The Hartree–Fock weight in methyl vinyl ketone, from energy moments

Methyl vinyl ketone, C₄H₆O, has the SMILES C=CC(C)=O, whose order numbers its heavy atoms. Its heavy atoms are held planar, with these (x, y, z) in Å and their images under x → −x: C1 (0, 0.50, 1.61), C2 (0, 1.09, 0.41), C3 (0, 0.38, −0.90), C4 (0, −1.14, −0.93), O5 (0, 1.04, −1.94), H on C1 (0, −0.58, 1.72), H on C1 (0, 1.08, 2.53), H on C4 (−0.88, −1.54, −0.42), H on C4 (0, −1.47, −1.97). The other hydrogens lie on the outer bisectors, with C–H = 1.09 Å. π means odd in x. Ĥ is the Coulomb Hamiltonian of 6 π electrons (32 more are frozen) in 6 orbitals: π₁² π₂² π₃² of Hartree–Fock (RHF) in cc-pVDZ, and the 3 virtual π combinations closest to the STO-3G space. Its rounded integrals define a finite-basis problem, not the continuum one. Energies are in mEh, with totals counted from E(RHF) = −229.822 Eh. The Fock levels are π₁ −600 (41% on C4), π₂ −500 (44% on O5), π₃ −391 (44% on C1), π₄ 176, π₅ 348 (36% on C2) and π₆ 640 (47% each on C4 and H). Percentages are uncertified weights of orbitals on atoms (all H together) and, below, of vectors in excitations i → a of the RHF determinant (only the largest are listed).

ψ is the lowest of 175 ¹A′ states (in Cs), with energy E₀. Bound w = |⟨Φ|ψ⟩|², for the RHF determinant Φ, from its Lanczos coefficients a_k (diagonal) and b_k, which encode its energy moments, and a sharp floor under the second level. Bounds are rounded outwards. Widths are taken from the printed bounds; other table entries, intermediate steps and diagnostics use unrounded values.

As exceptions, (V/D)², the share of the variance and the share of the slack come from the printed numbers.

The second ¹A′ level (22% π₃ → π₄), rounded down, is β = 309. A verified Cholesky factorization of Ĥ − β plus a rank-one term proves that only ψ lies below it (this step needs the whole matrix, and is not timed below). So w is Φ's whole weight below 309. These are the heaviest excitations in ψ, each with the norm V and mean energy D of its part of ĤΦ, and the first-order weight (V/D)² (all uncertified):
excitation | coupling V | energy D | (V/D)² | weight in ψ
π₃² → π₄² | 78 | 715 | 0.012 | 0.015
π₃² → π₄ π₅ | 63 | 965 | 0.0043 | 0.0093
π₂ π₃ → π₄ π₅ | 75 | 1037 | 0.0052 | 0.0084
π₂² → π₄² | 73 | 932 | 0.0061 | 0.0073
π₃² → π₅² | 75 | 970 | 0.0060 | 0.0058

Their V² make up 47% of the variance, b₁² = 237.01². With a₁ = 0, Cantelli's inequality gives w ≥ 309²/(309² + 237.01²) ≈ 0.629. Next, a₂ = 1018.27, so the Ritz values are 509.135 ∓ √(509.135² + 237.01²) = −52.46 and 1070.73. As E₀ is below the first, averaging (Ĥ − 1070.73)² in Φ gives w ≤ (237.01² + 1070.73²)/1123.19² ≈ 0.954 (Gauss). For the other side, the pivots of the Lanczos matrix minus β start from d₁ = −309, with d₂ = 1018.27 − 309 + 237.01²/309 = 891.1. Closing the chain with a* = β + b₂²/d₂ = 309 + 485.03²/891.1 = 573.0 makes β an eigenvalue, with the levels −76.7, 309 and 1358.9 (Gauss–Radau) and the lowest eigenvector (1, −0.3234, 0.2415). No spectrum with these moments has less weight below β (Chebyshev–Markov–Stieltjes), so w ≥ 1/(1 + 0.3234² + 0.2415²) ≈ 0.859.

Repeating this for 8 steps (0.5 ms to find a_k and b_k), the lowest levels also enclose E₀ (Lehmann, Ritz). The last column uses the uncertified w = 0.92574:
k | a_k | b_k | d_k | a* | E₀ ≥ | E₀ ≤ | w ≥ | w ≤ | width/(1 − w)
1 | 0 | 237 | −309 | 127 | −181.8 | 0 | 0.629 | 1 | 5.0
2 | 1018 | 485 | 891 | 573 | −76.7 | −52.4 | 0.859 | 0.954 | 1.3
3 | 1556 | 643 | 983 | 730 | −64.7 | −60.2 | 0.910 | 0.935 | 0.34
4 | 1951 | 842 | 1221 | 890 | −62.51 | −61.51 | 0.9226 | 0.9293 | 0.090
5 | 1754 | 952 | 865 | 1358 | −62.22 | −61.89 | 0.9246 | 0.9273 | 0.036
6 | 2258 | 714 | 899 | 876 | −62.116 | −62.044 | 0.92548 | 0.92618 | 0.0094
7 | 1627 | 839 | 751 | 1246 | −62.098 | −62.076 | 0.92565 | 0.92590 | 0.0034
8 | 2020 | 808 | 774 | 1153 | −62.0928 | −62.0873 | 0.925711 | 0.925782 | 0.00096

At k = 3, 63% of the slack is in the lower bound, whose spectrum puts 0.046 at 309. The true second level has 0.00028, and the heaviest excited levels have 0.012 at 582 (33% π₂ → π₅), 0.013 at 648 (23% π₃² → π₄²) and 0.011 at 835 (29% π₃² → π₅²), uncertified. Lowering β to 123 or 12 would leave w ≥ 0.861 or 0.641. Knowing E₀ = −62.09 would give Eckart's w ≥ 309/371.09 ≈ 0.832, and Gordon's w ≤ 1/(1 + (62.09/237.01)²) ≈ 0.936, and then [0.913, 0.928] at k = 2, [0.9238, 0.9266] at k = 3 and [0.92533, 0.92594] at k = 4.

Varying C3–O5 (moving its two sides rigidly), with new orbitals each time:
C3–O5 | b₁ | a₂ | b₂ | β | w ≥ (Cantelli) | w at k = 2 | w later | heaviest excitation
1.10 Å | 238 | 1093 | 469 | 368 | 0.705 | [0.894, 0.959] | [0.9355, 0.9398] at k = 4 | 1.8% π₃² → π₄²
1.23 Å | 237 | 1018 | 485 | 309 | 0.629 | [0.859, 0.954] | [0.9246, 0.9273] at k = 5 | 1.5% π₃² → π₄²
1.40 Å | 233 | 969 | 511 | 241 | 0.516 | [0.805, 0.951] | [0.9053, 0.9074] at k = 6 | 2.1% π₃² → π₄²
1.50 Å | 228 | 970 | 520 | 211 | 0.461 | [0.781, 0.953] | [0.8954, 0.8987] at k = 6 | 2.8% π₃² → π₄²

So w falls at each step from 1.10 Å to 1.50 Å.